Casimir bounds for V₁₃ as a 13-site fragment of the face-centred cubic lattice

Sites 1…6 are V³⁺ (s = 1); sites 7…13 are V⁴⁺ (s = 1/2). H = Σ J Sᵢ·Sⱼ over 22 bonds (model values, cm⁻¹):
J = 120 on 7–12, 7–13
J = 60 on 1–8, 1–9, 2–10, 3–11, 5–10, 5–12, 6–11, 6–13
J = 20 on 2–8, 3–9, 4–10, 4–11, 5–7, 6–7
J = −10 on 1–2, 1–3, 2–4, 3–4, 4–5, 4–6
Bound E₀, the lowest of its 93,312 energies, by splitting H into solvable pieces.

Bounds are rounded outwards (lower ones down, upper ones up). Gaps, the slack and its shares come from the printed numbers.

If H is a sum of pieces, E₀ is at least the sum of their lowest eigenvalues. S(A) sums the spins on the sites A, so S(A)² = Σ s(s+1) + 2Σ Sᵢ·Sⱼ. Two such spins of sizes a and b, coupled to c (written a ⊗ b → c), have S(A)·S(B) = [c(c+1) − a(a+1) − b(b+1)]/2. Images are under (2 3)(5 6)(8 9)(10 11)(12 13).

Minimizing each bond, E₀ ≥ −6×10×1×1 − 8×60×(1/2)×(1 + 1) − 6×20×(1/2)×(1 + 1) − 2×120×(1/2)×(1/2 + 1) = −840. That would need S₇·S(5,6,12,13) = −2×1 − 2×0.75 = −3.5, below its minimum −2.

A star is a site with some of its neighbours. A linear program shares the couplings among stars:
  20 S₇·S(5,12,13) ≥ −20×(1/2)×(2 + 1) = −30; likewise S₇·S(6,12,13)
  20 S₁₀·S(2,4,5) ≥ −20×(1/2)×(3 + 1) = −40; likewise S₁₁·S(3,4,6)
  40 S₁·S(8,9) ≥ −40×1×(1 + 1) = −80
  20 S₇·S(12,13) ≥ −20×(1/2)×(1 + 1) = −20
  20 S₈·S(1,2) ≥ −20×(1/2)×(2 + 1) = −30; likewise S₉·S(1,3)
  40 S₁₀·S(2,5) ≥ −40×(1/2)×(2 + 1) = −60; likewise S₁₁·S(3,6)
  60 S₁₂·S(5,7) ≥ −60×(1/2)×(3/2 + 1) = −75; likewise S₁₃·S(6,7)
  −10 S₁·S₂ ≥ −10×1×1 = −10; likewise S₁·S₃
  −10 S₂·S₄ ≥ −10×1×1 = −10; likewise S₃·S₄
  −10 S₄·S₅ ≥ −10×1×1 = −10; likewise S₄·S₆
Pairs in several pieces get their full J: 40 + 20 = 60 on 1–8, 2–10, 5–10; 60 + 3×20 = 120 on 7–12 (and pairs equivalent by symmetry). So E₀ ≥ −2×30 − 2×40 − 80 − 20 − 2×30 − 2×60 − 2×75 − 2×10 − 2×10 − 2×10 = −630. Triangles such as S(1,2,8)² gain nothing. Bicliques such as S(1,4)·S(2,3) gain nothing.

S(A)², S(B)² and S(A)·S(B) commute, so mixed pieces are solvable too, bonded or not:
  20 S₁₀·S(2,4,5) ≥ −20×(1/2)×(3 + 1) = −40; likewise S₁₁·S(3,4,6)
  60 S₇·S(12,13) ≥ −60×(1/2)×(1 + 1) = −60
  20 S₈·S(1,2) − 5 S(1,2)² is least at 1/2 ⊗ 2 → 3/2: 20×(−1.5) − 5×6 = −60 [2 images]
  40 S₁₀·S(2,5) ≥ −40×(1/2)×(2 + 1) = −60; likewise S₁₁·S(3,6)
  60 S₁₂·S(5,7) + 10 S(5,7)² is least at 1/2 ⊗ 3/2 → 1: 60×(−1.25) + 10×3.75 = −37.5 [2 images]
  40 S₁·S₈ ≥ −40×(1/2)×(1 + 1) = −40; likewise S₁·S₉
  −10 S₂·S₄ ≥ −10×1×1 = −10; likewise S₃·S₄
  −10 S₄·S₅ ≥ −10×1×1 = −10; likewise S₄·S₆
Pairs in several pieces get their full J: 40 + 20 = 60 on 1–8, 2–10, 5–10; 2×60 = 120 on 7–12 (and pairs equivalent by symmetry). Subtract the squares' s(s+1) terms, 20×0.75 = 15. So E₀ ≥ −2×40 − 60 − 2×60 − 2×60 − 2×37.5 − 2×40 − 2×10 − 2×10 − 15 = −590.

Any state's mean energy bounds E₀ from above. A collinear state with 8…13 down frustrates 5–7, 6–7 and gives −10×30 − 10×10 + 2×10 = −380. In a coupled state Sᵢ acts as gᵢS(A) (projection theorem), with g = 1 at first. Joining A to B adds the energy K times the product S(A)·S(B), where K = Σ J gᵢgⱼ over the bonds between them:
  Align S(2,5) to 2: g = 1/2.
  Align S(3,6) to 2: g = 1/2.
  Align S(8,9) to 1: g = 1/2.
  Align S(12,13) to 1: g = 1/2.
  S₁ with S(8,9), 1 ⊗ 1 → 0: product (0 − 2 − 2)/2 = −2, K = 2×60×(1/2) = 60, energy −120.
  S(3,6) with S₁₁, 2 ⊗ 1/2 → 3/2: product (3.75 − 6 − 0.75)/2 = −1.5, K = 2×60×(1/2) = 60, energy −90; g scales by (6 − 1.5)/3.75 = 6/5 and −1/5.
  S(2,5) with S₁₀, 2 ⊗ 1/2 → 3/2: product (3.75 − 6 − 0.75)/2 = −1.5, K = 2×60×(1/2) = 60, energy −90; g scales by (6 − 1.5)/3.75 = 6/5 and −1/5.
  S(2,5,10) with S(3,6,11), 3/2 ⊗ 3/2 → 3: product (12 − 3.75 − 3.75)/2 = 2.25, K = 0, energy 0; g scales by 1/2 and 1/2.
  S₇ with S(12,13), 1/2 ⊗ 1 → 1/2: product (0.75 − 0.75 − 2)/2 = −1, K = 2×120×(1/2) = 120, energy −120; g scales by (0.75 − 1)/0.75 = −1/3 and 4/3.
  S(2,3,5,6,10,11) with S(7,12,13), 3 ⊗ 1/2 → 5/2: product (8.75 − 12 − 0.75)/2 = −2, K = 2×20×(−1/3)×(3/10) + 2×60×(3/10)×(2/3) = 20, energy −40; g scales by (12 − 2)/8.75 = 8/7 and −1/7.
  S(2,3,5,6,7,10,11,12,13) with S₄, 5/2 ⊗ 1 → 7/2: product (15.75 − 8.75 − 2)/2 = 2.5, K = −4×10×(12/35) + 2×20×(−4/35) = −128/7, energy −320/7.
So E₀ ≤ −2×120 − 2×90 − 40 − 320/7 = −3540/7, with S = 7/2 carried by S(2…7,10,11,12,13).

method | certified E₀ | relative gap to −546.50
22 bonds | ≥ −840.00 | 54%
+ 135 stars | ≥ −630.00 | 15%
+ 8 triangles | ≥ −630.00 | 15%
+ 4 bicliques | ≥ −630.00 | 15%
15 pieces as above | ≥ −590.00 | 8.0%
SDP, ⟨O†O⟩ ≥ 0 for O linear in the spins (43 moments, <0.1 s) | ≥ −936.87 | 71%
SDP, O quadratic (1351 moments, 2 s) | ≥ −549.83 | 0.61%
collinear | ≤ −380.00 | 30%
coupled | ≤ −505.71 | 7.5%
matrix-product state (74 multiplets kept, S = 7/2, 1 s) | ≤ −546.50 | 0

Uncertified ⟨Sᵢ·Sⱼ⟩, averaged over images, in the matrix-product state (coupled state in brackets): 0.725 (0.000) on 1–2, −0.894 (−1.000) on 1–8, 0.948 (0.857) on 2–4, −0.464 (0.000) on 2–8, −0.722 (−0.750) on 2–10, 0.899 (0.857) on 4–5, −0.476 (−0.286) on 4–10, 0.324 (0.200) on 5–7, −0.712 (−0.750) on 5–10, −0.652 (−0.400) on 5–12, −0.470 (−0.500) on 7–12. The last split's slack, −546.5 + 590 = 43.5, divides among its pieces by how far their means in that state (from unrounded correlations) exceed their minima:
piece | mean | minimum | share with images
20 S₈·S(1,2) − 5 S(1,2)² | −54.4 | −60 | 26%
40 S₁·S₈ | −35.8 | −40 | 19%
60 S₁₂·S(5,7) + 10 S(5,7)² | −33.4 | −37.5 | 19%
40 S₁₀·S(2,5) | −57.3 | −60 | 12%
20 S₁₀·S(2,4,5) | −38.2 | −40 | 8%
60 S₇·S(12,13) | −56.4 | −60 | 8%
−10 S₄·S₅ | −9.0 | −10 | 5%
−10 S₂·S₄ | −9.48 | −10 | 2%
Rounding makes the shares total 99%.